When does the finite-range well r²(1 − r)² first bind in the s wave? Pointwise and averaged bounds

Take H = −∇² − g v(r) (ħ = 1, mass ½) in the continuum in three dimensions, with v(r) = r²(1 − r)² for r < 1 and v = 0 beyond. Bound states with ℓ = 0 appear at g = g₁, g₂, …. Write the radial function at zero energy as f, and bound g₁ by iterating from f₀ = 1 − r/2. Compare the start 1 − r²/3, and the case of ℓ = 1.

Bounds are rounded outwards (lower ones down, upper ones up), and Temple's parameter ρ is rounded down. Errors and gaps come from the printed numbers.

Let h = Gf be the bounded solution of −h″ − 2h′/r = v f on r ≤ 1 with h′(1) = −h(1), which joins on to the radial function 1/r outside. G has a positive kernel and eigenvalues 1/gⱼ, so g₁ lies between the extremes of f/Gf for any positive f (Collatz–Wielandt). Put fₙ₊₁ = Gfₙ.

v f₀ = r² − 5r³/2 + 2r⁴ − r⁵/2
f₁ = 1/84 − r⁴/20 + r⁵/12 − r⁶/21 + r⁷/112
f₀/f₁ has an interior minimum just above 70 at r ≈ 0.51, and has its maximum 1/(1/84) = 84 at r = 0.
v f₁ = r²/84 − r³/42 + r⁴/84 − r⁶/20 + 11r⁷/60 − 37r⁸/140 + 3r⁹/16 − 11r¹⁰/168 + r¹¹/112
f₂ = 449/2702700 − r⁴/1680 + r⁵/1260 − r⁶/3528 + r⁸/1440 − 11r⁹/5400 + 37r¹⁰/15400 − r¹¹/704 + 11r¹²/26208 − r¹³/20384
f₁/f₂ has an interior minimum just above 71.498 at r ≈ 0.47, and has its maximum (11/1680)/(3071/33633600) = 220220/3071 ≈ 71.710 at r = 1.

G is symmetric, so aᵢ₊ⱼ = ∫₀¹ r² v fᵢ fⱼ dr depends only on i + j, and each aₖ/aₖ₊₁ is a Rayleigh quotient above g₁.
a₀ = 1/5 − 1/2 + 13/28 − 3/16 + 1/36 = 23/5040 ≈ 0.004563492
a₁ = 643/10090080 ≈ 0.00006372596, a₀/a₁ = 46046/643 ≈ 71.61120
a₂ ≈ 8.9034807×10⁻⁷, a₁/a₂ ≈ 71.57421
a₃ ≈ 1.2439742×10⁻⁸, a₂/a₃ ≈ 71.57287
a₄ ≈ 1.7380541×10⁻¹⁰, a₃/a₄ ≈ 71.57281

Temple's inequality needs a number ρ ≤ g₂. Here Tr G = ∫₀¹ r v dr = 1/60 ≈ 0.016667, so g₁ ≤ a₁/a₂ ≤ 71.58 gives g₂ ≥ 1/(1/60 − 1/71.58) ≥ 370. With ρ = 370, g₁ ≥ (ρaₖ₊₁ − aₖ)/(ρaₖ₊₂ − aₖ₊₁) if the numerator is positive, and k = 0 gives about 0.01901511/0.0002657028. The row for fₙ gives the extremes of fₙ₋₁/fₙ, and then Temple's lower and Rayleigh's upper bound from the unrounded moments up to a₂ₙ, each pair with its relative gap.

iterate | least ratio | greatest | gap/g₁ | Temple | Rayleigh | gap/g₁
f₁ | 70.0 | 84.0 | 20% | 71.5653 | 71.5743 | 0.013%
f₂ | 71.498 | 71.71 | 0.30% | 71.572797 | 71.5728122 | 0.000021%

A validated node count gives 71.57280822 < g₁ < 71.57280824, and g₂ ≈ 768.1. Measured from the middle of that interval, the last step divided the least ratio's error by 21 and Rayleigh's by 380. Knowing g₂ ≥ 768 would raise Temple's bound at f₂ to 71.5728059, and cut its error from 0.000016% to 3.3×10⁻⁶%.

Starting instead from f₀ = 1 − r²/3:
v f₀ = r² − 2r³ + 2r⁴/3 + 2r⁵/3 − r⁶/3
f₁ = 37/2520 − r⁴/20 + r⁵/15 − r⁶/63 − r⁷/84 + r⁸/216
f₀/f₁ has an interior minimum just above 67.2 at r ≈ 0.30, and has its maximum (2/3)/(31/3780) = 2520/31 ≈ 81.290 at r = 1.
v f₁ = 37r²/2520 − 37r³/1260 + 37r⁴/2520 − r⁶/20 + r⁷/6 − 251r⁸/1260 + 109r⁹/1260 + 19r¹⁰/1512 − 4r¹¹/189 + r¹²/216
f₂ = 2683/12972960 − 37r⁴/50400 + 37r⁵/37800 − 37r⁶/105840 + r⁸/1440 − r⁹/540 + 251r¹⁰/138600 − 109r¹¹/166320 − 19r¹²/235872 + 2r¹³/17199 − r¹⁴/45360
f₁/f₂ has its minimum (37/2520)/(2683/12972960) = 190476/2683 ≈ 70.994 at r = 0, and has its maximum (31/3780)/(25841/227026800) = 1861860/25841 ≈ 72.051 at r = 1.
a₀ = 1/5 − 1/3 + 1/21 + 1/6 − 5/81 − 1/45 + 1/99 = 443/62370 ≈ 0.007102774
a₁ ≈ 0.0000989589913, a₀/a₁ = 164477040/2291567 ≈ 71.77492
a₂ ≈ 1.38231548×10⁻⁶, a₁/a₂ ≈ 71.58930
So a₁/a₂ gives g₁ ≤ 71.590, an error of 0.024% instead of 0.0021%, and f₁/f₂ lies between 70.99 and 72.06, a gap of 1.5% instead of 0.30%.

For ℓ = 1, the radial function is r f, −h″ − 4h′/r = v f with h′(1) = −3h(1), and aᵢ₊ⱼ = ∫₀¹ r⁴ v fᵢ fⱼ dr. From f₀ = 1 − 3r/4:
v f₀ = r² − 11r³/4 + 5r⁴/2 − 3r⁵/4
f₁ = 1/315 − r⁴/28 + 11r⁵/160 − 5r⁶/108 + 3r⁷/280
f₀/f₁ has an interior minimum just above 250 at r ≈ 0.41, and has its maximum (1/4)/(19/30240) = 7560/19 ≈ 397.89 at r = 1.
v f₁ = r²/315 − 2r³/315 + r⁴/315 − r⁶/28 + 157r⁷/1120 − 3319r⁸/15120 + 5203r⁹/30240 − 64r¹⁰/945 + 3r¹¹/280
f₂ = 103/8845200 − r⁴/8820 + r⁵/6300 − r⁶/17010 + r⁸/2464 − 157r⁹/120960 + 3319r¹⁰/1965600 − 473r¹¹/423360 + 16r¹²/42525 − 3r¹³/58240
f₁/f₂ has an interior minimum just above 272 at r ≈ 0.22, and has its maximum (19/30240)/(1451/681080400) = 855855/2902 ≈ 294.92 at r = 1.
a₀ = 1/7 − 7/16 + 73/144 − 21/80 + 9/176 = 13/13860 ≈ 0.0009379509
a₁ ≈ 3.2607902×10⁻⁶, a₀/a₁ = 28959840/100679 ≈ 287.6453
a₂ ≈ 1.1487375×10⁻⁸, a₁/a₂ ≈ 283.8586
a₃ ≈ 4.0567210×10⁻¹¹, a₂/a₃ ≈ 283.1690
a₄ ≈ 1.4333507×10⁻¹³, a₃/a₄ ≈ 283.0236
Tr G = 1/180 ≈ 0.0055556 and g₁ ≤ a₁/a₂ ≤ 283.9 allow ρ = 491. Temple's quotient at f₂ is about (8.43113×10⁻⁹)/(2.98103×10⁻¹¹), so the moments give 282.82 ≤ g₁ ≤ 283.024, while f₁/f₂ lies between 272 and 295. These gaps are 0.072% and 8.1% of the node count's g₁ ≈ 283.0.